Ground-state bootstrap of an anharmonic well in a magnetic field

A spinless particle of unit mass and charge moves in ℝ², with ħ = 1, in a uniform field B = 4 across the plane. H = ½(p − A)² + V, with A = ½B(−y, x) and
  V = −(x² + y²) − 0.25(x² + y²)² − 0.25x²y² + 0.25(x² + y²)³.
Bound the ground energy E₀ on both sides.

Bounds, including those on V and trial energies, are rounded outwards (lower ones down, upper ones up). Widths, growth factors and percentages come from the printed numbers.

Expanded,
  H = 0.5p_x² + 0.5p_y² − 2xp_y + 2yp_x + 0.25x⁶ + 0.75x⁴y² + 0.75x²y⁴ + 0.25y⁶ − 0.25x⁴ − 0.75x²y² − 0.25y⁴ + x² + y².
Means are averaged over the symmetries (x, y) → (−x, −y); y → −y with complex conjugation; (x, y) → (y, −x). The equations of motion are
  i[H, x] = p_x + 2y
  i[H, y] = p_y − 2x
  i[H, p_x] = 2p_y − 1.5x⁵ − 3x³y² − 1.5xy⁴ + x³ + 1.5xy² − 2x
  i[H, p_y] = −2p_x − 1.5x⁴y − 3x²y³ − 1.5y⁵ + 1.5x²y + y³ − 2y
and stationarity gives
  O = xp_x: ⟨p_x²⟩ + 2⟨xp_y⟩ + 2⟨yp_x⟩ − 1.5⟨x⁶⟩ − 3⟨x⁴y²⟩ − 1.5⟨x²y⁴⟩ + ⟨x⁴⟩ + 1.5⟨x²y²⟩ − 2⟨x²⟩ = 0
  O = yp_y: ⟨p_y²⟩ − 2⟨xp_y⟩ − 2⟨yp_x⟩ − 1.5⟨x⁴y²⟩ − 3⟨x²y⁴⟩ − 1.5⟨y⁶⟩ + 1.5⟨x²y²⟩ + ⟨y⁴⟩ − 2⟨y²⟩ = 0
No operator lowers the ground energy, so ⟨O†[H, O]⟩ ≥ 0:
  O = x − iy: −⟨xp_y⟩ + ⟨yp_x⟩ + 2⟨x²⟩ + 2⟨y²⟩ + 1 ≥ 0
  O = p_x + ip_y: −2⟨p_x²⟩ − 2⟨p_y²⟩ + 1.5⟨x⁵p_y⟩ − 1.5⟨x⁴yp_x⟩ + 3⟨x³y²p_y⟩ − 3⟨x²y³p_x⟩ + 1.5⟨xy⁴p_y⟩ − 1.5⟨y⁵p_x⟩ − ⟨x³p_y⟩ + 1.5⟨x²yp_x⟩ − 1.5⟨xy²p_y⟩ + ⟨y³p_x⟩ + 2⟨xp_y⟩ − 2⟨yp_x⟩ + 4.5⟨x⁴⟩ + 9⟨x²y²⟩ + 4.5⟨y⁴⟩ − 2.25⟨x²⟩ − 2.25⟨y²⟩ + 2 ≥ 0
  O = p_x − ip_y: 2⟨p_x²⟩ + 2⟨p_y²⟩ − 1.5⟨x⁵p_y⟩ + 1.5⟨x⁴yp_x⟩ − 3⟨x³y²p_y⟩ + 3⟨x²y³p_x⟩ − 1.5⟨xy⁴p_y⟩ + 1.5⟨y⁵p_x⟩ + ⟨x³p_y⟩ − 1.5⟨x²yp_x⟩ + 1.5⟨xy²p_y⟩ − ⟨y³p_x⟩ − 2⟨xp_y⟩ + 2⟨yp_x⟩ + 4.5⟨x⁴⟩ + 9⟨x²y²⟩ + 4.5⟨y⁴⟩ − 2.25⟨x²⟩ − 2.25⟨y²⟩ + 2 ≥ 0
  O = p_x − ix: −⟨p_x²⟩ + 2⟨xp_y⟩ − 2⟨yp_x⟩ − 1.5⟨x⁶⟩ − 3⟨x⁴y²⟩ − 1.5⟨x²y⁴⟩ + 4.75⟨x⁴⟩ + 6⟨x²y²⟩ + 0.75⟨y⁴⟩ − 3.5⟨x²⟩ − 0.75⟨y²⟩ + 1.5 ≥ 0
  O = p_y − iy: −⟨p_y²⟩ + 2⟨xp_y⟩ − 2⟨yp_x⟩ − 1.5⟨x⁴y²⟩ − 3⟨x²y⁴⟩ − 1.5⟨y⁶⟩ + 0.75⟨x⁴⟩ + 6⟨x²y²⟩ + 4.75⟨y⁴⟩ − 0.75⟨x²⟩ − 3.5⟨y²⟩ + 1.5 ≥ 0
Products of x and p are Weyl-ordered.

The lowest Landau level and V ≥ −1.378, which a sum of squares proves, give E₀ ≥ 0.622. With mixed moments, H equals 0.876 + v†Gv, where the positive pivots of G's Gaussian elimination show that it is a sum of squares:
  v = (p_y, ip_x, iy³, xy², ix²y, x³, iy, x), G = [0.5, −0.296, −0.283, 0, −0.264, 0, −0.438, −1; −0.296, 0.5, 0, 0.264, 0, 0.283, 1, 0.438; −0.283, 0, 0.25, −0.136, 0.214, −0.146, −0.125, 0.644; 0, 0.264, −0.136, 0.322, −0.127, 0.214, 0.602, −0.188; −0.264, 0, 0.214, −0.127, 0.322, −0.136, −0.187, 0.602; 0, 0.283, −0.146, 0.214, −0.136, 0.25, 0.644, −0.125; −0.438, 1, −0.125, 0.602, −0.187, 0.644, 2.113, 0.527; −1, 0.438, 0.644, −0.188, 0.602, −0.125, 0.527, 2.113], pivots ≈ 0.50, 0.32, 0.0034, 0.11, 0.032, 0.0010, 0.0026, 2.2×10⁻⁵
So E₀ ≥ 0.876.

By themselves, squares O†O with O above weight 3 add nothing, since their leading terms can't cancel. They count in the rows that impose both ⟨O†O⟩ ≥ 0 and ⟨O†[H, O]⟩ ≥ 0. The weights are 1 for x and y and 3 for each momentum. The table has the least and greatest ⟨H⟩ that the constraints allow, for all O up to a weight, from exactly checked semidefinite duals. The width between them is relative to E₀ − min V ≈ 2.63.

constraints | free moments | lower | upper | width | seconds
squares only | 9 | 0.99 | none | — | 0.02
both, weight 3 | 11 | 0.99 | 1.63 | 0.24 | 0.05
both, weight 4 | 18 | 1.180 | 1.56 | 0.14 | 0.1
both, weight 5 | 28 | 1.224 | 1.44 | 0.082 | 0.2
both, weight 6 | 37 | 1.226 | 1.36 | 0.051 | 0.7
both, weight 7 | 52 | 1.229 | 1.2638 | 0.013 | 2
both, weight 8 | 67 | 1.240 | 1.2591 | 0.0073 | 6
both, weight 9 | 86 | 1.25536852 | 1.2576 | 8.5×10⁻⁴ | 14
both, weight 10 | 106 | 1.25536904 | 1.25536940 | 1.4×10⁻⁷ | 49

A trial state with 46 oscillator states a mode gives E₀ ≤ 1.25536905. With constraints left out at weight 8, each bound's distance from the opposite end of the best interval, [1.25536904, 1.25536905], grows by the factor in brackets:

restriction | lower | upper
momenta appear in no product | 1.12 (×8.8) | 1.535 (×75)
no product of two momenta | 1.226 (×1.9) | 1.36 (×28)
no O above weight 3 mixes variables | 1.199 (×3.7) | 1.48 (×60)
⟨O†[H, O]⟩ ≥ 0 only to weight 7, stationarity kept | 1.235 (×1.3) | 1.2594 (×1.1)
⟨O†O⟩ only to weight 7 | 1.232 (×1.5) | 1.2603 (×1.3)

With ⟨H⟩ at most the trial state's energy, the constraints bound other means, beside uncertified values.

mean of | certified at weight 8 | an optimum with squares only
L = xp_y − yp_x | [1.06, 2.01] | 2.08
x² + y² | [1.01, 1.34] | 1.45
(x² + y²)² | [1.44, 2.25] | 2.10

The trial states (x + iy)ᵐ exp(−(x² + y²)/4v) have energies
  m = 0: 0.25/v + 2v − 2.25v² + 12v³ ≤ 1.539 at v = 0.27
  m = 1: 0.5/v − 2 + 4v − 6.75v² + 48v³ ≤ 1.319 at v = 0.24
  m = 2: 0.75/v − 4 + 6v − 13.5v² + 120v³ ≤ 1.348 at v = 0.21
At B = 0, weight 8 and a trial state put the ground energy in [−0.024274, −0.024273], so the diamagnetic shift is in [1.27964204, 1.27964305]. Keeping the zero-field state adds B²⟨x² + y²⟩/8 ≈ 2.103, which is 64% above the shift's upper bound. In other fields, at weight 8:

B | E₀ | ⟨xp_y − yp_x⟩
2 | [0.457167, 0.457168] | [0.0007, 0.0008]
6 | [2.101, 2.123] | [2.45, 3.42]
8 | [3.019, 3.039] | [3.91, 4.91]